The fourth gap of the optical superlattice 2 cos 2x − 3 cos 8x − 3 cos 10x

An atom on the infinite line has H = −d²/dx² + V with V = 2 cos 2x − 3 cos 8x − 3 cos 10x, of period π, in recoil units. Bound the gap between bands 4 and 5.

Bounds are rounded outwards (lower ones down, upper ones up). Percentages, and bounds on the gap for this V, come from the printed numbers.

V is even, so by Floquet theory gap n lies between the levels aₙ and bₙ that grow out of cos nx and sin nx. Here they are a₄ and b₄, of period π. Subdividing the period proves V ≥ v = −4.25, against −8 from the amplitudes alone.

a₄ is the third level among 1, cos 2x, cos 4x, …, where
V × 1 = 2 cos 2x − 3 cos 8x − 3 cos 10x
V cos 2x = 1 + cos 4x − 1.5 cos 6x − 1.5 cos 8x − 1.5 cos 10x − 1.5 cos 12x
V cos 4x = cos 2x − 1.5 cos 4x − 0.5 cos 6x − 1.5 cos 12x − 1.5 cos 14x
Twice the mean of f(H − E)g, for f and g up to cos 4x, is the matrix

  [−2E, 2, 0]
  [2, 4 − E, 1]
  [0, 1, 14.5 − E]

At E = 14.596 its pivots in Gaussian elimination (exact in sign) are −29.2, −10.5 and −0.000388. As three are negative, min–max gives a₄ < 14.596. On the omitted waves H − E ≥ q² + v − E, where q ≥ 6 is the wave number. So the Schur complement is at least the matrix minus Σ uuᵀ/(q² + v − E), with u each wave's column of couplings. For the lower bound take E = 14.537:

omitted | u | denominator
cos 6x | (0, −1.5, −0.5) | 36 − 4.25 − 14.537 = 17.213
cos 8x | (−3, −1.5, 0) | 64 − 4.25 − 14.537 = 45.213
cos 10x | (−3, −1.5, 0) | 100 − 4.25 − 14.537 = 81.213
cos 12x | (0, −1.5, −1.5) | 144 − 4.25 − 14.537 = 125.213
cos 14x | (0, 0, −1.5) | 196 − 4.25 − 14.537 = 177.213

The entries that change are
(1, 1): −29.074 − 9/45.213 − 9/81.213 ≈ −29.383877
(1, 2): 2 − 4.5/45.213 − 4.5/81.213 ≈ 1.845061
(2, 2): −10.537 − 2.25/17.213 − 2.25/45.213 − 2.25/81.213 − 2.25/125.213 ≈ −10.763154
(2, 3): 1 − 0.75/17.213 − 2.25/125.213 ≈ 0.938459
(3, 3): −0.037 − 0.25/17.213 − 2.25/125.213 − 2.25/177.213 ≈ −0.082190

The pivots become −29.4, −10.6 and 0.000526. As only two are negative, a₄ ≥ 14.537.

b₄ is the second level among sin 2x, sin 4x, sin 6x, …, where
V sin 2x = sin 4x + 1.5 sin 6x + 1.5 sin 8x − 1.5 sin 10x − 1.5 sin 12x
V sin 4x = sin 2x + 1.5 sin 4x + 2.5 sin 6x − 1.5 sin 12x − 1.5 sin 14x
V sin 6x = 1.5 sin 2x + 2.5 sin 4x + sin 8x − 1.5 sin 14x − 1.5 sin 16x
Up to sin 6x the matrix is

  [4 − E, 1, 1.5]
  [1, 17.5 − E, 2.5]
  [1.5, 2.5, 36 − E]

At E = 17.216 its pivots are −13.2, 0.360 and −0.0366. As two are negative, b₄ < 17.216. For the lower bound take E = 17.185:

omitted | u | denominator
sin 8x | (1.5, 0, 1) | 64 − 4.25 − 17.185 = 42.565
sin 10x | (−1.5, 0, 0) | 100 − 4.25 − 17.185 = 78.565
sin 12x | (−1.5, −1.5, 0) | 144 − 4.25 − 17.185 = 122.565
sin 14x | (0, −1.5, −1.5) | 196 − 4.25 − 17.185 = 174.565
sin 16x | (0, 0, −1.5) | 256 − 4.25 − 17.185 = 234.565

The entries that change are
(1, 1): −13.185 − 2.25/42.565 − 2.25/78.565 − 2.25/122.565 ≈ −13.284857
(1, 2): 1 − 2.25/122.565 ≈ 0.981642
(1, 3): 1.5 − 1.5/42.565 ≈ 1.464760
(2, 2): 0.315 − 2.25/122.565 − 2.25/174.565 ≈ 0.283753
(2, 3): 2.5 − 2.25/174.565 ≈ 2.487111
(3, 3): 18.815 − 1/42.565 − 2.25/174.565 − 2.25/234.565 ≈ 18.769025

The pivots become −13.3, 0.356 and 0.0250. As only one is negative, b₄ ≥ 17.185.

So 2.589 ≤ b₄ − a₄ ≤ 2.679. With other numbers of waves in each sector:

waves | a₄ | b₄ | uncertainty/gap | time
3 | [14.537, 14.596] | [17.185, 17.216] | 3.4% | 3 ms
4 | [14.541, 14.577] | [17.185, 17.216] | 2.5% | 4 ms
5 | [14.541, 14.577] | [17.185, 17.216] | 2.5% | 3 ms
6 | [14.541, 14.577] | [17.1863, 17.1958] | 1.7% | 3 ms
7 | [14.542, 14.556] | [17.18655, 17.18675] | 0.54% | 3 ms
8 | [14.542804, 14.542815] | [17.1865607, 17.1865638] | 0.00053% | 3 ms

The gap therefore lies in [2.6437457, 2.6437598].

Perturbatively, a₄ − b₄ is about twice the amplitude for scattering from wave number −4 to 4. Keeping only forward steps:
−4 → −2 → 0 → 2 → 4: 1×1×1×1/(12×16×12) ≈ 0.000434
−4 → 4: −1.5
Twice their sum is about −3.00, which is 1.13 times the true value.

Changing one amplitude:

amplitude of cos 10x | a₄ − b₄
3 | [−3.23, −3.22]
0 | [−2.95, −2.94]
−1.5 | [−2.80, −2.79]
−3 | [−2.65, −2.64]
−6 | [−2.34, −2.33]
−9 | [−2.05, −2.04]